Weighted cluster bounds for the pair-hopping model on a chain with four-rings, pentagons and three sites per cell at n = 1

Spin-½ electrons move on an infinite one-dimensional lattice with sites A, B and C in each cell. Each cell's bonds, with the far end's cell offset in brackets, are of four types:
  α: A–C
  β: B–C, A–B(1)
  γ: B–B(1)
  δ: C–A(1)
Coordination numbers are 3 for A and C, and 4 for B.

  H = Σ_bonds [−t T_ij − W P_ij] + Σ_sites U d_i,

with T_ij = Σ_σ (c†_iσ c_jσ + h.c.), n_i = n_i↑ + n_i↓, d_i = n_i↑ n_i↓ and P_ij = c†_i↑ c†_i↓ c_j↓ c_j↑ + h.c. Here t = 1, W = 2 and U = 4. There is n = 1 electron per site, and e is the ground-state energy per site. How well do clusters of 2 to 8 sites bound e from below?

Bounds are rounded outwards (lower ones down, upper ones up), and levels are rounded down unless marked “about”. Unless stated otherwise, gaps and percentages come from the printed numbers.

Single bonds. Sharing each site's terms equally among its bonds writes H − μ Σ n_i, with μ = 2, as a sum of two-site operators h.
  α, 1 per cell (1 = A, 2 = C): h = −T_12 − 2 P_12 + (4/3)(d_1 + d_2) − (2/3)(n_1 + n_2). With N = 0 to 4 electrons the lowest levels are 0, −5/3, −5/3 − (1/3)√37 ≥ −3.6943, −5/3 and 0.
  β, 2 per cell (1 = B, 2 = C): h = −T_12 − 2 P_12 + d_1 + (4/3) d_2 − 0.5 n_1 − (2/3) n_2. The levels are 0, −7/12 − (1/12)√145 ≥ −1.5868, −19/12 − (1/12)√601 ≥ −3.6263, −7/12 − (1/12)√145 ≥ −1.5868 and 0.
  γ, 1 per cell (1 = B, 2 = B): h = −T_12 − 2 P_12 + (d_1 + d_2) − 0.5(n_1 + n_2). The levels are 0, −1.5, −1.5 − 0.5√17 ≥ −3.5616, −1.5 and 0.
  δ, 1 per cell (1 = C, 2 = A): the same h as α.
A cell has ⟨Σ n_i⟩ = 3, so e ≥ [−3.6943 + 2 × (−3.6263) − 3.5616 − 3.6943 + 2 × 3]/3 = −4.0676.

Upper bounds come from trial states. Uncorrelated sites, filled at random so as to minimize just the on-site terms, have energy 0. A Hartree–Fock state in a doubled cell (local spins up to 0.28, hardly any net spin) gives e ≤ −0.8635. Matrix-product states of bond dimension 16, 40 and 100 give e ≤ −0.8994, −0.9443 and −0.9573. A gap is the distance from a lower bound to −0.9573, relative to the energy 0.9573 gained over the uncorrelated sites.

Anderson's clusters. Averaging a ground state over the lattice's symmetries keeps its energy and gives equivalent terms equal means. The equivalent sites are A ~ C. So if a cluster operator h has the same total coefficient, for each type of term, as one cell of H − μ Σ n_i, then 3e − 3μ = ⟨h⟩, which is at least the lowest level λ of h over all sectors of particle number and Sᶻ. Each bound has its own best μ, and a cluster's means refer to a mixture of the lowest states of h with the right density. Several clusters (I, II, …) may share h, and then their λ add. In equal sharing, each of them counts once for every symmetric copy that it has per cell. The table gives the lower bound on e when each total is shared equally, and when the shares are optimized. Sites are named by position, so B1 is site B of cell 1.
row | sites | shape | bonds | largest sector | equal weights | optimized | gap | seconds
(a) | A0 B0 C0; A0 B0 B1; A0 C0 A1 | path; path; path | 1α 1β; 1β 1γ; 1α 1δ | 9 | −2.6770 | −2.3762 | 148% | 0.3
(b) | A0 C0 A1; A0 B0 B1 | path; path | 1α 1δ; 1β 1γ | 9 | −2.6806 | −2.4396 | 155% | 0.2
(c) | A0 B0 C0 B1; A0 C0 A1 B1 | 4-ring; path | 1α 2β 1γ; 1α 1β 1δ | 36 | −2.4643 | −2.0820 | 117% | 0.4
(d) | A0 B0 C0 A1; A0 B0 B1 C1 | star; star | 1α 1β 1δ; 2β 1γ | 36 | −1.9789 | −1.7002 | 78% | 0.4
(e) | A0 B0 C0 A1 B1 | 4-ring, one dangling site | 1α 2β 1γ 1δ | 100 | −1.6297 | −1.5348 | 60% | 0.3
(f) | A0 B0 C0 A1 B1 C1 | 4-ring, two 5-rings | 2α 3β 1γ 1δ | 400 | −1.5899 | −1.4722 | 54% | 1
(g) | C0 A1 B1 C1 A2 B2 | 4-ring, two dangling sites | 1α 2β 1γ 2δ | 400 | −1.6285 | −1.5318 | 60% | 0.3
(h) | A0 B0 C0 A1 B1 C1 B2 | two 4-rings, four 5-rings | 2α 4β 2γ 1δ | 1225 | −1.3198 | −1.2182 | 27% | 1
(i) | A0 C0 A1 B1 C1 A2 B2 C2 | 4-ring, four 5-rings | 3α 4β 1γ 2δ | 4900 | −1.5118 | −1.3835 | 45% | 10
With equal weights (i) loses to some smaller cluster. Optimized, (h) with 7 sites beats every equal-weight row.

Number the sites as listed, from 1. Row (b) has bonds α 12, δ 23 in I and β 13, γ 23 in II. Its optimized weights, at μ = 2, round to
  h on I = −T_12 − T_23 − 2 P_12 − 2 P_23 + 0.61 d_1 + 3.41 d_2 + 0.61 d_3 − 0.31 n_1 − 1.7 n_2 − 0.31 n_3.
  h on II = −2 T_13 − T_23 − 4 P_13 − 2 P_23 + 3.37 d_1 + 0.23 d_2 + 3.77 d_3 − 1.68 n_1 − 0.11 n_2 − 1.89 n_3.
With 0, 1, 2, … electrons the lowest levels are about 0.00, −2.58, −5.075, −5.079, −5.085, −2.60, −0.01 on I; 0.00, −3.93, −8.244, −8.240, −8.234, −3.92, 0.01 on II. The proved minima give e ≥ [−5.0847 − 8.2436 + 2 × 3]/3 ≥ −2.4428. A separate certificate, not shown, has less rounded coefficients, and its own minima over all particle numbers give −2.4396.

Row (e) has bonds α 13, β 15 23, γ 25, δ 34. Its optimized weights, at μ = 2, round to
  h = −T_13 − 0.8 T_15 − 1.2 T_23 − T_25 − T_34 − 2 P_13 − 0.9 P_15 − 3.1 P_23 − 2 P_25 − 2 P_34 + 0.8 d_1 + 5.81 d_3 + 1.39 d_4 + 2.35 d_2 + 1.65 d_5 − 0.4 n_1 − 2.9 n_3 − 0.7 n_4 − 1.18 n_2 − 0.82 n_5.
The levels are about 0.00, −4.10, −7.96, −9.22, −10.603, −10.604, −10.607, −9.22, −7.96, −4.10, 0.00. The proved minimum gives e ≥ [−10.6070 + 2 × 3]/3 ≥ −1.5357. A separate certificate with less rounded coefficients gives −1.5348.

Row (f) has bonds α 13 46, β 15 23 56, γ 25, δ 34. Its optimized weights, at μ = 1.87, round to
  h = −0.57 T_13 − 0.43 T_46 − 0.79 T_15 − 0.91 T_23 − 0.3 T_56 − T_25 − T_34 − 1.53 P_13 − 0.47 P_46 − 0.18 P_15 − 2.57 P_23 − 1.25 P_56 − 2 P_25 − 2 P_34 + 1.22 d_1 + 4.48 d_3 + 1.96 d_4 + 0.34 d_6 + 2.95 d_2 + 1.05 d_5 − 0.64 n_1 − 2.21 n_3 − 0.85 n_4 − 0.04 n_6 − 1.56 n_2 − 0.31 n_5.
The levels are about 0.00, −3.39, −6.78, −8.11, −9.62, −10.017, −10.027, −10.030, −9.64, −7.75, −6.06, −2.64, 0.78. The proved minimum gives e ≥ [−10.0302 + 1.87 × 3]/3 = −1.4734. A separate certificate with less rounded coefficients gives −1.4722.

Row (h) has bonds α 13 46, β 15 23 47 56, γ 25 57, δ 34. In its certificate, at μ = 1.71, h is the sum over rows of the coefficient times the average of the operators.
operators | equal share | mean at equal shares (uncertified) | optimized coefficient, rounded
T_ij on β bonds, total −2:
  T_15, T_56 | 1/2 | 0.81 | −0.95
  T_23, T_47 | 1/2 | 0.38 | −1.05
d_i on A and C, total 8:
  d_1, d_6 | 1/2 | 0.06 | 1.67
  d_3, d_4 | 1/2 | 0.25 | 6.33
d_i on B, total 4:
  d_2, d_7 | 2/3 | 0.09 | 1.79
  d_5 | 1/3 | 0.27 | 2.21
P_ij on β bonds, total −4:
  P_15, P_56 | 1/2 | 0.09 | −1.52
  P_23, P_47 | 1/2 | 0.03 | −2.48
n_i on A and C, total −3.42:
  n_1, n_6 | 1/2 | 0.98 | −0.93
  n_3, n_4 | 1/2 | 1.01 | −2.49
n_i on B, total −1.71:
  n_2, n_7 | 2/3 | 0.98 | −0.92
  n_5 | 1/3 | 1.06 | −0.79
The terms that leave no choice add −(T_13 + T_46)/2 − (T_25 + T_57)/2 − T_34 − 2(P_13 + P_46)/2 − 2(P_25 + P_57)/2 − 2 P_34.
The levels are about 0.00, −2.58, −5.16, −6.38, −7.72, −8.18, −8.786, −8.785, −8.782, −8.46, −8.24, −6.33, −4.30, −1.37, 1.74. The proved minimum gives e ≥ [−8.7862 + 1.71 × 3]/3 ≥ −1.2188. A separate certificate with less rounded coefficients gives −1.2182. Equal weights let ⟨T_15⟩ exceed ⟨T_23⟩ by 0.43, and the optimum brings both to about 0.77.

Reweighting (h) gains 0.1016, or 28% of its gap at equal weights. By the unrounded bounds of separate runs, reweighting only d_i gives 80% of that gain, only T_ij gives 6%, only n_i gives 5% and only P_ij gives 4%. Reweighting all but d_i gives 17%, all but T_ij gives 99%, all but n_i gives 81% and all but P_ij gives 98%.

The gap 0.2609 of (h) splits among the terms of H by the difference of their uncertified means:
term | coefficient per site | mean in the bound | in the best trial state | part of the gap
T_ij on α bonds | −1/3 | 0.759 | 0.570 | 0.063
T_ij on β bonds | −2/3 | 0.766 | 0.455 | 0.207
T_ij on γ bonds | −1/3 | 0.910 | 0.963 | −0.018
T_ij on δ bonds | −1/3 | 1.399 | 1.513 | −0.038
d_i on A and C | 8/3 | 0.250 | 0.174 | −0.203
d_i on B | 4/3 | 0.260 | 0.185 | −0.100
P_ij on α bonds | −2/3 | 0.169 | 0.067 | 0.068
P_ij on β bonds | −4/3 | 0.188 | 0.056 | 0.176
P_ij on γ bonds | −2/3 | 0.231 | 0.126 | 0.070
P_ij on δ bonds | −2/3 | 0.274 | 0.220 | 0.036

Result: −1.2182 ≤ e ≤ −0.9573, a gap of 27%. The lower bound comes from the separate certificate for row (h). The best mean-field energy found, −0.8635, is too high by 0.0938 to 0.3547.